The lowest δ level of CB¹⁰⁺ at R = 1.3, by local energies

In atomic units and in the 3D continuum, one electron has h = −∇²/2 − 6/r₁ − 5/r₂, with the two centres fixed 1.3 apart. Bound its lowest energy E with angular momentum 2 about the axis.

Final and intermediate bounds are rounded outwards (lower ones down, upper ones up), with their coefficients and those of P rounded in the safe direction. Gaps come from the printed bounds.

1. The united atom. Giving the centres 6/11 and 5/11 of the kinetic energy makes h an average of two atoms of charge 11, whose lowest level here has n = 3: E ≥ −11²/18 = −121/18 ≥ −6.7223.

2. Separation. Put ξ = (r₁ + r₂)/1.3, η = (r₂ − r₁)/1.3, x = (1 − η)/2 and ψ = ρ²e^(2iφ)·(ξ + c)^σ·e^(βη − pξ)P(x), with σ = 14.3/(2p) − 3. Then hψ/ψ + 2p²/1.3² = (GP/P − f)/(2r₁r₂), where y = 1/(ξ + c),
f = σ[2pc + σ + 5 − 2(p(c² − 1) + c(σ + 2))y + (σ − 1)(c² − 1)y²] and GP = x(1 − x)(4(p² − β²)P + 4βP′ − P″) + (1 − 2x)((6β − 1.3)P − 3P′).
By Barta's inequality, P > 0 and GP ≥ P·max f prove that h, at angular momentum 2, is at least −2p²/R², with R the distance between the centres. P comes from the power series, and a polynomial is nonnegative on [0, 1] if its coefficients' running sums are. Here ρ and φ are cylindrical coordinates.
At p = 2.19, σ = 14.3/4.38 − 3 ≈ 0.26484, and c = 0.64 gives f ≤ 2.137 − 0.082y + 0.115y² ≤ 2.137 for 0 < y ≤ 1/1.64.
With β = 0.4, P = 1 − 0.4x + 1.7x² has GP − 2.137P = 0.163 + 0.1192x + 3.03494x² + 29.76324x³ − 31.52548x⁴, with running sums 0.163, 0.2822, 3.31714, 33.08038, 1.5549.
So E ≥ −2·2.19²/1.3² ≥ −5.6759.
At p = 2.087, σ = 14.3/4.174 − 3 ≈ 0.42597, and c = 0.599 gives f ≤ 3.3764 − 0.0979y + 0.1568y² ≤ 3.3766 for 0 < y ≤ 1/1.599.
With β = 0.5, P = 1 − 0.56x + 1.18x² − 0.22x³ + 0.56x⁴ has GP − 3.3766P = 0.0034 + 0.041172x − 0.03313856x² + 0.17161224x³ + 2.7779176x⁴ + 6.42537528x⁵ − 9.19647456x⁶, with running sums 0.0034, 0.044572, 0.01143344, 0.18304568, 2.96096328, 9.38633856, 0.189864.
So E ≥ −2·2.087²/1.3² ≥ −5.1546.
At p = 2.073, σ = 14.3/4.146 − 3 ≈ 0.44911, and c = 0.594 gives f ≤ 3.5533 − 0.1016y + 0.1602y² ≤ 3.5533 for 0 < y ≤ 1/1.594.
With β = 0.5, P = 1 − 0.618x + 1.123x² − 0.315x³ + 0.459x⁴ − 0.028x⁵ + 0.118x⁶ has GP − 3.5533P = 0.0007 + 0.0066554x + 0.000630812x² − 0.006811344x³ + 0.006098892x⁴ + 0.005822984x⁵ + 1.476313708x⁶ + 0.546440136x⁷ − 1.910339288x⁸, with running sums 0.0007, 0.0073554, 0.007986212, 0.001174868, 0.00727376, 0.013096744, 1.489410452, 2.035850588, 0.1255113.
So E ≥ −2·2.073²/1.3² ≥ −5.0856.

3. A trial state. Take ρ²e^(2iφ)·e^(−1.9ξ)Y with Y = 1 + 0.3η + 0.4η² + 0.03η³. The volume element is (ξ² − η²)dξ dη. So for charges Z₁ and Z₂ and a decay rate w in ξ, ⟨h⟩ = 2⟨w²(ξ² − 1) + (1 − η²)Y′²/Y² − R(Z₁ + Z₂)ξ − R(Z₁ − Z₂)η⟩/(R²⟨ξ² − η²⟩), with separate averages over ξ and η. The prefactor is harmonic, so it only changes the weights. The weight (ξ² − 1)²e^(−3.8ξ) on ξ > 1 gives ⟨ξ⟩ = 26689/13699 and ⟨ξ²⟩ ≈ 4.076175. Also
Y² = 1 + 0.6η + 0.89η² + 0.3η³ + 0.178η⁴ + 0.024η⁵ + 0.0009η⁶ and (1 − η²)Y′² = 0.09 + 0.48η + 0.604η² − 0.336η³ − 0.6859η⁴ − 0.144η⁵ − 0.0081η⁶.
The weight (1 − η²)²Y² has mean about 0.6056739 on |η| < 1, and gives ⟨η⟩ = 9288/104933, ⟨η²⟩ ≈ 0.1665155 and ⟨(1 − η²)Y′²/Y²⟩ ≈ 0.1263153. So
⟨h⟩ ≈ 2(1.9²·3.076175 + 0.1263153 − 14.3·1.948244 − 1.3·0.08851362)/(1.3²(4.076175 − 0.1665155)), and ⟨h⟩ ≤ −5.0682.

Result: −5.0856 ≤ E ≤ −5.0682. Relative to the trial state's total binding, 5.0682, the gaps are 32.6% (united atom), 12.0% (P of degree 2), 1.7% (P of degree 4) and 0.34% (P of degree 6). Numerical separation gives −5.0696 (uncertified), 0.016 above the lower bound and 0.0014 below the upper. At p = 2.073, the best functions of ξ and η would have max f ≈ 3.53939 and min GP/P ≈ 3.59196 (uncertified), where the proof has 3.5533 for both.
With the centres' own energy 30/1.3, the total lies between 17.9913 and 18.0088, at least 19.9913 above the separated limit −2.